Delsarte–Yudin bounds for 67 particles on the sphere S⁴ with the Gaussian core exp(−4r²)

N = 67 classical particles lie on the unit sphere in ℝ⁵, and r is the chord between two. The energy E sums exp(−4r²) over all 2211 pairs, and E₀ is its minimum.

Bounds are rounded outwards (lower ones down, upper ones up). Gaps come from the printed bounds, and shares of the gap are rounded so that they add up.

With t = x·y = 1 − r²/2, a pair has f(t) = exp(8t − 8). The zonal polynomials of S⁴ are P₁ = t, P₂ = (5t² − 1)/4, P₃ = (7t³ − 3t)/4, P₄ = (21t⁴ − 14t² + 1)/8, P₅ = (33t⁵ − 30t³ + 5t)/8, P₆ = (429t⁶ − 495t⁴ + 135t² − 5)/64, P₇ = (715t⁷ − 1001t⁵ + 385t³ − 35t)/64, … By the addition theorem, each structure factor S_k = 1 + (2/67) Σ_pairs P_k(t) is a sum of squares. For h = Σ c_k P_k,
E = 2244.5 c₀ − 33.5 h(1) + Σ_pairs (f − h) + 33.5 Σ_(k≥1) c_k S_k,
so E₀ ≥ 2244.5 c₀ − 33.5 h(1) if h ≤ f and c₁, c₂, … ≥ 0.

Where should h touch f? The uniform moments are ⟨t^j⟩ = 0, 1/5, 0, 3/35, 0, 1/21, 0, … If S₁ to S_m vanished, a particle's 66 partners would have Σ t^j = 67⟨t^j⟩ − 1 = −1, 62/5, −1, 166/35, −1, 46/21, −1, … up to j = m. Rule m, the Gauss or Radau quadrature for these sums, puts w partners at each root t of a polynomial. As f's derivatives are nonnegative, its Hermite interpolant there is an h ≤ f. Each has c_k ≥ 0, and proves E₀ ≥ 33.5 Σ w f. The last column is the rule's own 1 + Σ w P_(m+1)(t), which no real configuration can make negative. All entries are calculated from the unrounded t and w.
m | polynomial | t (w) | f(t) | lower bound | S_(m+1)
1 | 66t + 1 | −0.015 (66) | 0.0002972 | 0.6 | −15
2 | (t + 1)(325t − 57) | −1 (10.7), 0.175 (55.3) | 1.125×10⁻⁷, 0.001365 | 2.5 | −16
3 | 305t² + 20t − 57 | −0.466 (31.66), 0.401 (34.34) | 8.044×10⁻⁶, 0.008280 | 9.5 | −6.2
4 | (t + 1)(399t² − 74t − 57) | −1 (3.03), −0.296 (36.38), 0.482 (26.59) | 1.125×10⁻⁷, 3.131×10⁻⁵, 0.01585 | 14.15 | −5.9
5 | 329t³ + 70t² − 121t − 10 | −0.685 (13.29), −0.080 (33.21), 0.552 (19.5) | 1.399×10⁻⁶, 0.0001764, 0.02787 | 18.40 | −1.8
6 | (t + 1)(777t³ + 21t² − 259t − 3) | −1 (0.91), −0.585 (16.76), −0.012 (30.64), 0.570 (17.68) | 1.125×10⁻⁷, 3.106×10⁻⁶, 0.0003058, 0.03202 | 19.286 | 0.44
At m = 7, 357t⁴ + 420t³ − 98t² − 140t − 3 has a root outside (−1, 1). Rule 6 has S₈ = 5.9, S₉ = −0.29, S₁₀ = −0.70, S₁₁ = 0.26, S₁₂ = 2.3.

For an explicit h of degree 6, round the nodes to −1, −0.6, −0.6, 0, 0, 0.6, 0.6 (doubled where h is tangent). Calculated unrounded and shown to 6 decimals (or to one digit where that would give 0), f's divided differences are
order 0: 1×10⁻⁷, 0.000003, 0.000003, 0.000335, 0.000335, 0.040762, 0.040762
order 1: 0.000007, 0.000022, 0.000555, 0.002684, 0.067378, 0.326098
order 2: 0.000039, 0.000887, 0.003549, 0.107824, 0.4312
order 3: 0.000849, 0.004436, 0.086896, 0.53896
order 4: 0.003587, 0.068717, 0.37672
order 5: 0.040706, 0.256669
order 6: 0.134977
h = 1×10⁻⁷ + 0.000007(t + 1) + 0.000039(t + 1)(t + 0.6) + 0.000849(t + 1)(t + 0.6)² + 0.003587(t + 1)(t + 0.6)²t + 0.040706(t + 1)(t + 0.6)²t² + 0.134977(t + 1)(t + 0.6)²t²(t − 0.6)
= 0.000335 + 0.002684t − 0.006999t² − 0.005505t³ + 0.125535t⁴ + 0.256669t⁵ + 0.134977t⁶
= 0.016123 + 0.061436 P₁ + 0.110435 P₂ + 0.130189 P₃ + 0.107153 P₄ + 0.062223 P₅ + 0.020136 P₆.
Here f − h = (t + 1)(t + 0.6)²t²(t − 0.6)² f⁽⁷⁾(ξ)/5040 ≥ 0, h(1) = 0.5077 and E₀ ≥ 19.18.

Rule 6 violates S₉ ≥ 0. Linear programs go further, with h ≤ f proved in interval arithmetic.
degree | k > 6 held at S_k ≈ 0 | nearest shells t (w) with w ≥ 0.01, uncertified | lower bound | next S_k ≤ −0.002 (k ≤ 22) | seconds
9 | 9 | −0.581 (16.79), −0.01 (30.55), 0.57 (17.66) | 19.296 | S₁₀ = −1.0 | 0.04
10 | 9, 10 | −0.331 (6.39), 0.013 (27.9), 0.572 (17.38) | 19.374 | S₁₁ = −0.38 | 0.07
11 | 9, 10, 11 | −0.236 (8.12), 0.029 (25.26), 0.573 (17.26) | 19.400 | S₁₅ = −0.036 | 0.06
15 | 9, 10, 11, 15 | −0.223 (7.97), 0.03 (24.99), 0.573 (17.25) | 19.401 | – | 0.06

The best of 1000 numerical descents has, numerically, 10 kinds of site, with t from −0.999 to 0.660. Its verified energy gives 19.401 ≤ E₀ ≤ 20.015. Relative to the upper bound, the gap is 97% at degree 1, 88% at 2, 53% at 3, 29% at 4, 8.1% at 5, 3.6% at 6, 3.6% at 9, 3.2% at 10, 3.1% at 11 and 3.1% at 15.

Of the remaining gap of 0.614, Σ (f − h) supplies 54.9% (all shares are uncertified, and from unrounded values). Here the trial's pairs are assigned to the relaxed optimum's nearest shell in t:
r | partners, relaxed | partners, trial | share of gap
0.924 | 17.3 | 17.94 | 46.1%
1.393 | 25.0 | 21.04 | 4.2%
1.564 | 7.97 | 9.43 | 0.1%
1.678 | 0.60 | 6.63 | under 0.1%
1.795 | 14.3 | 9.91 | 2.0%
1.996 | 0.86 | 1.04 | 2.5%
The S_k supply 45.1%, with 14.9% from those that the next table leaves out. Forbidding P_k at degree 15 adds the last column to the relative gap. A 0 means zero within the solvers' tolerance.
k | c_k | relaxed S_k | trial S_k | share of gap | loss
1 | 0.0584 | 0 | 1.4×10⁻⁶ | under 0.1% | 97%
2 | 0.103 | 0 | 0.0023 | 1.3% | 90%
4 | 0.0960 | 0 | 0.015 | 7.7% | 46%
5 | 0.0539 | 0 | 0.0024 | 0.7% | 22%
6 | 0.0173 | 0 | 0.13 | 12.7% | 3.2%
7 | 0 | 0.82 | 1.5 | 0% | 0
8 | 0 | 5.0 | 3.4 | 0% | 0
9 | 0.00278 | 0 | 0.52 | 7.8% | 0.090%

No slack term can exceed the gap, so a ground state has S₁ ≤ 0.614/(33.5c₁) ≤ 0.32, or |Σx| ≤ 4.7.